Is the CCSD density matrix that of any state? Cyclobutenedione (C₄H₂O₂) with C2–C3 at 1.5 Å, (8e, 8o)

The model geometry is planar C2v, with these bond lengths in Å: C1–O1, C4–O2 1.19; C1–C2, C3–C4 1.49; C1–C4 1.55; C2–C3 1.35; C2–H1, C3–H2 1.07. Angles: O1–C1–C2 136°, H1–C2–C1 132°. From there C2–C3 is set to 1.5 Å, with the other exactly given coordinates fixed. H is the Coulomb Hamiltonian of 8 electrons in the 8 natural orbitals of a ¹A₁ CASSCF/6-31G solution, with 17 inner orbitals (9 a₁, 8 b₂) kept full. This finite model is defined by its integrals in double precision, and its lower bounds say nothing about the continuum.

Orbitals (C2v labels; main atomic weights):
1 (a₁): σ(C2–C3); C2/C3 2p 79%, C2/C3 2s 18%
2 (b₁): π(C–O, C–C); C1/C4 2p 48%, O 2p 31%
3 (a₂): π(C–O); O 2p 66%, C1/C4 2p 33%
4 (b₁): π(C2–C3); C2/C3 2p 70%, O 2p 29%
5 (a₂): π*(C2–C3); C2/C3 2p 72%, O 2p 15%
6 (b₁): π*(C–O, C–C); C1/C4 2p 50%, O 2p 39%
7 (a₂): π*(C–O, C–C); C1/C4 2p 52%, C2/C3 2p 26%
8 (b₂): σ*(C2–C3); C2/C3 2p 63%, C2/C3 2s 34%

The determinant Φ with occupations |22220000⟩ lies at −302.1126 hartree. E is H's lowest singlet eigenvalue, in millihartree (mEh) from there, and −E will be called the correlation energy. Which positivity conditions do the CCSD moments break, and does that take the CCSD energy below E?

Energy bounds are rounded outwards (lower ones down, upper ones up), and the Hartree–Fock, MP2, CCSD and CCSD(T) energies towards E. The bounds' gaps, and the percentages that follow, come from the printed numbers.

⟨H⟩ is linear in the one- and two-electron density matrices (the moments), so its minimum under conditions that every state obeys is a lower bound, here certified in interval arithmetic. The minimizing moments are called the optimum. With annihilators a, occupations n = a†a and their total N, ⟨B†B⟩ ≥ 0 for any linear combination B of monomials aa (D), a†a† (Q) or a†a (G). For aaa (T1) or a†aa (T2), the three-electron terms cancel in ⟨B†B + BB†⟩ ≥ 0. The moments are spin-invariant, and obey the sum rules ⟨X(N − 8)⟩ = ⟨XS_z⟩ = 0 for X = 1 or a†a.

Full CI (480 ¹A₁ functions) gives a state Ψ with the leading weights |22220000⟩ 0.850, |22202000⟩ 0.031, |22111100⟩ 0.015, |21120110⟩ 0.013, |22020200⟩ 0.012, |21211010⟩ 0.0091. Ψ proves E ≤ −147.344 and is numerically exact, so a lower bound's gap to that is its own slack. MP2, CCSD (iterated from the CISD amplitudes) and CCSD(T) are floating-point values for the same H, on the restricted Hartree–Fock solution that Φ relaxes to. Its HOMO–LUMO gap is 0.47 hartree. In mEh from Φ, it lies at −1.396, MP2 at −98.109, CCSD at −145.893 and CCSD(T) at −146.815.

The CCSD moments are symmetrized matrix elements between its left (Λ) and right states. They obey the sum rules and give its energy, but since the two states differ, squares need not be positive. Like the optima, they are uncertified. In this selection, n with no arrow counts both spins, and S is an orbital's spin.
rounded mean of | Ψ | CCSD | DQG+T1+T2 | DQG
n₁ | 1.970 | 1.972 | 1.970 | 1.966
n₂ | 1.938 | 1.940 | 1.938 | 1.936
n₃ | 1.910 | 1.911 | 1.910 | 1.903
n₄ | 1.864 | 1.868 | 1.863 | 1.842
n₅ | 0.136 | 0.132 | 0.136 | 0.154
n₆ | 0.096 | 0.095 | 0.097 | 0.107
n₇ | 0.055 | 0.053 | 0.055 | 0.058
n₈ | 0.030 | 0.029 | 0.030 | 0.033
a†₅↑a†₅↓a₄↓a₄↑ | −0.174 | −0.172 | −0.173 | −0.172
a†₆↑a†₆↓a₃↓a₃↑ | −0.112 | −0.112 | −0.112 | −0.106
a†₈↑a†₈↓a₁↓a₁↑ | −0.084 | −0.083 | −0.086 | −0.090
S₂·S₃ | −0.016 | −0.016 | −0.016 | −0.013
S₆·S₇ | −0.015 | −0.016 | −0.015 | −0.016

An eigenvalue is the least value of a condition's mean square over B with coefficients of norm 1. For the CCSD moments:
condition | eigenvalue | its operator B
D | −0.00027 | 0.56 a₇↓a₅↑ − 0.56 a₇↑a₅↓ − 0.52 a₇↓a₇↑ − 0.23 a₅↓a₅↑ + 0.14 a₈↓a₈↑ + …
Q | −0.00026 | 0.61 a†₂↑a†₄↓ − 0.61 a†₂↓a†₄↑ − 0.25 a†₄↑a†₄↓ + 0.24 a†₃↑a†₃↓ + 0.24 a†₁↑a†₁↓ + …
G | −0.00043 | 0.39 a†₄↑a₇↑ − 0.39 a†₄↓a₇↓ + 0.36 a†₃↑a₆↑ − 0.36 a†₃↓a₆↓ + 0.33 a†₂↑a₅↑ + …
T1 | −0.00001 | 0.41 a₆↓a₆↑a₃↑ + 0.37 a₆↓a₅↑a₂↑ − 0.29 a₇↑a₆↓a₂↑ + 0.29 a₅↑a₄↓a₄↑ + 0.25 a₅↓a₅↑a₃↑ + …
T2 | −0.0016 | 0.35 n₅↓a₄↑ + 0.32 n₅↑a₄↑ + 0.26 n₇↑a₄↑ + 0.22 n₆↑a₄↑ + 0.21 n₆↓a₄↑ + …

CCSD violates D, for example on orbitals 1 [σ(C2–C3)], 5 [π*(C2–C3)] and 8 [σ*(C2–C3)]. Take B₁ = a₁↓a₁↑, B₂ = a₅↓a₅↑ and B₃ = a₈↓a₈↑.
rounded mean of | Ψ | CCSD
B₁†B₁ = n₁↑n₁↓ | 0.97807 | 0.97871
B₂†B₂ = n₅↑n₅↓ | 0.04311 | 0.04018
B₃†B₃ = n₈↑n₈↓ | 0.00769 | 0.00723
B₁†B₂ = a†₁↑a†₁↓a₅↓a₅↑ | −0.00926 | −0.00927
B₁†B₃ = a†₁↑a†₁↓a₈↓a₈↑ | −0.08439 | −0.08349
B₂†B₃ = a†₅↑a†₅↓a₈↓a₈↑ | 0.00365 | 0.00370
For B = B₁ − B₂ + 12B₃, the last column gives ⟨B†B⟩ = 0.97871 + 0.04018 + 144×0.00723 + 2×0.00927 − 24×0.08349 − 24×0.00370 = −0.01401, against 0.03410 in Ψ.

CCSD violates Q, for example on orbitals 1 [σ(C2–C3)], 4 [π(C2–C3)] and 8 [σ*(C2–C3)]. Take B₁ = a†₈↑a†₈↓, B₂ = a†₄↑a†₄↓ and B₃ = a†₁↑a†₁↓.
rounded mean of | Ψ | CCSD
B₁†B₁ = (1−n₈↑)(1−n₈↓) = 1 − n₈↑ − n₈↓ + n₈↑n₈↓ | 0.97801 | 0.97866
B₂†B₂ = (1−n₄↑)(1−n₄↓) = 1 − n₄↑ − n₄↓ + n₄↑n₄↓ | 0.04256 | 0.03942
B₃†B₃ = (1−n₁↑)(1−n₁↓) = 1 − n₁↑ − n₁↓ + n₁↑n₁↓ | 0.00764 | 0.00718
B₁†B₂ = a₈↓a₈↑a†₄↑a†₄↓ = a†₄↑a†₄↓a₈↓a₈↑ | −0.01180 | −0.01175
B₁†B₃ = a₈↓a₈↑a†₁↑a†₁↓ = a†₁↑a†₁↓a₈↓a₈↑ | −0.08439 | −0.08349
B₂†B₃ = a₄↓a₄↑a†₁↑a†₁↓ = a†₁↑a†₁↓a₄↓a₄↑ | 0.00332 | 0.00341
For B = B₁ − B₂ + 12B₃, the last column gives ⟨B†B⟩ = 0.97866 + 0.03942 + 144×0.00718 + 2×0.01175 − 24×0.08349 − 24×0.00341 = −0.01010, against 0.03929 in Ψ.

CCSD violates G, for example on orbitals 1 [σ(C2–C3)], 4 [π(C2–C3)], 5 [π*(C2–C3)] and 8 [σ*(C2–C3)]. Take B₁ = a†₈↑a₁↓, B₂ = a†₄↑a₅↓ and B₃ = a†₁↑a₈↓.
rounded mean of | Ψ | CCSD
B₁†B₁ = n₁↓(1−n₈↑) = n₁↓ − n₁↓n₈↑ | 0.978787 | 0.979462
B₂†B₂ = (1−n₄↑)n₅↓ = n₅↓ − n₄↑n₅↓ | 0.046777 | 0.044437
B₃†B₃ = (1−n₁↑)n₈↓ = n₈↓ − n₁↑n₈↓ | 0.008410 | 0.007976
B₁†B₂ = a†₁↓a₈↑a†₄↑a₅↓ = −a†₁↓a†₄↑a₈↑a₅↓ | −0.025174 | −0.025277
B₁†B₃ = a†₁↓a₈↑a†₁↑a₈↓ = −a†₁↑a†₁↓a₈↓a₈↑ | 0.084385 | 0.083493
B₂†B₃ = a†₅↓a₄↑a†₁↑a₈↓ = −a†₁↑a†₅↓a₈↓a₄↑ | −0.008123 | −0.008388
For B = 3B₁ − 5B₂ − 36B₃, the last column gives ⟨B†B⟩ = 9×0.979462 + 25×0.044437 + 1296×0.007976 + 30×0.025277 − 216×0.083493 − 360×0.008388 = −0.032879, against 0.481648 in Ψ.

The lower bounds L are:
conditions | L | gap over −E | seconds
DQ | −1143.787 | 676% | 0.07
DQG | −157.467 | 6.9% | 0.2
DQG+T1 | −150.214 | 1.9% | 0.3
DQG+T1+T2 | −147.715 | 0.25% | 1.6
Each comes with an identity ⟨H⟩ − L = a sum of squares, which holds for any moments that obey the sum rules. Split by condition, the certificates found give, in mEh:
certificate | moments | D | Q | G | T1 | T2 | rounding | ⟨H⟩ − L
DQ | Ψ | 497.675 | 498.766 | – | – | – | 0.002 | 996.443
DQ | CCSD | 498.768 | 499.125 | – | – | – | 0.001 | 997.894
DQG | Ψ | 1.928 | 0.905 | 7.288 | – | – | 0.002 | 10.123
DQG | CCSD | 1.963 | 0.986 | 8.624 | – | – | 0.001 | 11.574
DQG+T1 | Ψ | 0.196 | 0.073 | 1.366 | 1.234 | – | 0.001 | 2.870
DQG+T1 | CCSD | 0.043 | 0.288 | 2.726 | 1.263 | – | 0.001 | 4.321
DQG+T1+T2 | Ψ | 0.001 | 0.004 | 0.163 | 0.007 | 0.195 | 0.001 | 0.371
DQG+T1+T2 | CCSD | 0.004 | 0.107 | 0.561 | 0.009 | 1.141 | 0.000 | 1.822

CCSD is at least 1.451 mEh above E (about 0.98% of −E), although no state has its moments. CCSD(T) is at least 0.529 mEh above E (about 0.36% of −E). MP2 is at least 49.235 mEh above E (about 33% of −E).